Effective mass along ∇x from the ground state's density, in a hexagonal lattice with plane group p6mm

In the infinite continuum, H = −∇² + (∇²√ρ)/√ρ has ground state √ρ, where

ρ = 1 + 0.35 C₁ + 0.1 C₂ − 0.08 C₃
C₁ = cos x + cos y + cos(x − y)
C₂ = cos 2x + cos 2y + cos(2x − 2y)
C₃ = cos(3x − 2y) + cos(3x − y) + cos(2x − 3y) + cos(2x + y) + cos(x − 3y) + cos(x + 2y)

The coordinates are the phases of the reciprocal basis vectors, in which ∇² = ∂x² + ∂x∂y + ∂y². For small k along ∇x the lowest band is φ|k|². Bound φ = m/m*, which is also a mean-field condensate's superfluid fraction at this density.

Bounds are rounded outwards (lower ones down, upper ones up). Percentages come from the printed numbers.

For periodic u, the state √ρ exp(iκ(x + u)) has energy κ²J, where J = ⟨ρ|∇(x + u)|²⟩ is a mean over the cell. The best u is exact to order κ², so φ = min J. Subdividing the cell proves 0.38 ≤ ρ ≤ 1.96, so φ ≥ 0.38. By Cauchy–Schwarz, any conserved current also gives a lower bound. A uniform one gives φ ≥ 1/⟨1/ρ⟩ ≥ 0.81. At fixed x, ρ averages to 1 + 0.35 cos x + 0.1 cos 2x, so the best u(x) gives the harmonic mean of that, φ ≤ 0.95.

Any u has a residual r = ∇·ρ∇(x + u), and correcting it would lower J by exactly ⟨r (−∇·ρ∇)⁻¹ r⟩. Replacing ρ there by its extremes puts the minimum between J − R/0.38 and J − R/1.96, where R = ⟨r (−∇²)⁻¹ r⟩. These 23 waves are needed, with −∇²f = tf:

wave | t | mean square
f₁ = sin x | 1 | 1/2
f₂ = sin y + sin(x − y) | 1 | 1
f₃ = sin 2x | 4 | 1/2
f₄ = sin 2y + sin(2x − 2y) | 4 | 1
f₅ = sin(3x − y) + sin(2x + y) | 7 | 1
f₆ = sin(3x − 2y) + sin(x + 2y) | 7 | 1
f₇ = sin(2x − 3y) − sin(x − 3y) | 7 | 1
f₈ = sin(2x − y) + sin(x + y) | 3 | 1
f₉ = sin 3x | 9 | 1/2
f₁₀ = sin 3y + sin(3x − 3y) | 9 | 1
f₁₁ = sin(4x − 2y) + sin(2x + 2y) | 12 | 1
f₁₂ = sin(4x − y) + sin(3x + y) | 13 | 1
f₁₃ = sin(4x − 3y) + sin(x + 3y) | 13 | 1
f₁₄ = sin(3x − 4y) − sin(x − 4y) | 13 | 1
f₁₅ = sin 4x | 16 | 1/2
f₁₆ = sin 4y + sin(4x − 4y) | 16 | 1
f₁₇ = sin(5x − 2y) + sin(3x + 2y) | 19 | 1
f₁₈ = sin(5x − 3y) + sin(2x + 3y) | 19 | 1
f₁₉ = sin(5x − y) + sin(4x + y) | 21 | 1
f₂₀ = sin(5x − 4y) + sin(x + 4y) | 21 | 1
f₂₁ = sin 5x | 25 | 1/2
f₂₂ = sin(6x − 3y) + sin(3x + 3y) | 27 | 1
f₂₃ = sin(6x − 2y) + sin(4x + 2y) | 28 | 1

∇x·∇C₁ = −f₁ − 0.5 f₂, ∇x·∇C₂ = −2 f₃ − f₄ and ∇x·∇C₃ = −2.5 f₅ − 2 f₆ − 0.5 f₇. So u = 0 has r = −0.35 f₁ − 0.175 f₂ − 0.2 f₃ − 0.1 f₄ + 0.2 f₅ + 0.16 f₆ + 0.04 f₇ and R = 0.35²×(1/2)/1 + 0.175²×1/1 + 0.2²×(1/2)/4 + 0.1²×1/4 + 0.2²×1/7 + 0.16²×1/7 + 0.04²×1/7 ≈ 0.1090, giving 0.71 ≤ φ ≤ 0.95, which gains nothing from below. Next vary u in f₁, f₂, f₃ and f₅.

−∇·(C₁∇f₁) = (1/4) f₂ + f₃ + (3/4) f₈
−∇·(C₂∇f₁) = (1/2) f₁ + f₆ + (3/2) f₉
−∇·(C₃∇f₁) = (1/2) f₄ + (1/4) f₇ + (3/4) f₈ + (3/4) f₁₀ + (3/2) f₁₁ + (7/4) f₁₂
−∇·(C₁∇f₂) = (1/2) f₁ − (1/4) f₂ + f₄ + (3/4) f₈
−∇·(C₂∇f₂) = (1/2) f₂ + f₅ − f₇ + (3/2) f₁₀
−∇·(C₃∇f₂) = f₃ − (1/2) f₄ + (1/4) f₅ − (1/4) f₆ + (3/4) f₈ + (3/2) f₉ − (3/4) f₁₀ + (3/2) f₁₁ + (7/4) f₁₃ + (7/4) f₁₄
−∇·(C₁∇f₃) = f₁ + (5/2) f₅ + (3/2) f₈ + 3 f₉
−∇·(C₂∇f₃) = f₄ + 3 f₁₁ + 4 f₁₅
−∇·(C₃∇f₃) = (1/2) f₂ + (3/2) f₁₀ + (5/2) f₁₃ + 4 f₁₇ + (9/2) f₁₉
−∇·(C₁∇f₅) = 5 f₃ + (13/4) f₆ + (9/4) f₈ + (15/2) f₉ + (9/2) f₁₁ + (19/4) f₁₂
−∇·(C₂∇f₅) = f₂ + (3/2) f₈ + 3 f₁₀ + 4 f₁₂ + (11/2) f₁₈ + 6 f₁₉
−∇·(C₃∇f₅) = (1/4) f₂ + (7/4) f₆ + (7/4) f₇ + 3 f₁₁ + 4 f₁₆ + (21/4) f₁₉ + (21/4) f₂₀ + (25/2) f₂₁ + (27/4) f₂₂ + 7 f₂₃

With coefficients c₁, c₂, c₃ and c₅, J = 1 + 0.35 c₁ + 0.35 c₂ + 0.2 c₃ − 0.4 c₅ + 0.525 c₁² + 0.175 c₁c₂ + 0.35 c₁c₃ + 0.9625 c₂² − 0.08 c₂c₃ + 0.16 c₂c₅ + 2 c₃² + 1.75 c₃c₅ + 7 c₅². Near its minimum, u = −0.29 f₁ − 0.16 f₂ − 0.04 f₃ + 0.04 f₅ has J ≈ 0.9095 and
r = −0.0035 f₁ − 0.000425 f₂ − 0.0213 f₃ − 0.0452 f₄ − 0.0322 f₅ + 0.1523 f₆ + 0.0238 f₇ + 0.074625 f₈ − 0.0387 f₉ − 0.0006 f₁₀ − 0.0954 f₁₁ − 0.1231 f₁₂ − 0.0304 f₁₃ − 0.0224 f₁₄ + 0.016 f₁₅ + 0.0128 f₁₆ − 0.0128 f₁₇ − 0.022 f₁₈ − 0.0216 f₁₉ + 0.0168 f₂₀ + 0.04 f₂₁ + 0.0216 f₂₂ + 0.0224 f₂₃.
Then R ≈ 0.00824 (its largest parts being 40% from f₆, 23% from f₈ and 14% from f₁₂), so 0.887 ≤ φ ≤ 0.906. The best u has the symmetry of ∇x·∇ρ, and all such waves up to a cutoff give:

symmetrized waves in u | J ≤ | φ ≥ | φ ≤ | width/(1 − φ) | time
8 with t ≤ 7 | 0.9023 | 0.8950 | 0.9009 | 5.9% | 0.9 ms
19 with t ≤ 19 | 0.89953 | 0.89922 | 0.89947 | 0.25% | 0.8 ms
42 with t ≤ 43 | 0.899380 | 0.899364 | 0.899377 | 0.013% | 1 ms
94 with t ≤ 100 | 0.89937362 | 0.89937353 | 0.89937360 | 7.0×10⁻⁵% | 14 ms

So 1.11188498 ≤ m*/m ≤ 1.11188507. Second order in ρ − 1 gives 1 − 0.1090, which is provably too low, by about 8.3% of 1 − φ.

Changing the modulation gives:

ρ | second order | certified φ
1 + 0.175 C₁ + 0.05 C₂ − 0.04 C₃ | 0.973 | [0.974, 0.975]
1 − 0.175 C₁ − 0.05 C₂ + 0.04 C₃ | 0.973 | [0.969, 0.970]
1 + 0.1 C₂ − 0.08 C₃ | 0.983 | [0.982, 0.983]
1 + 0.35 C₁ − 0.08 C₃ | 0.899 | [0.902, 0.903]
1 + 0.35 C₁ + 0.1 C₂ | 0.901 | [0.909, 0.910]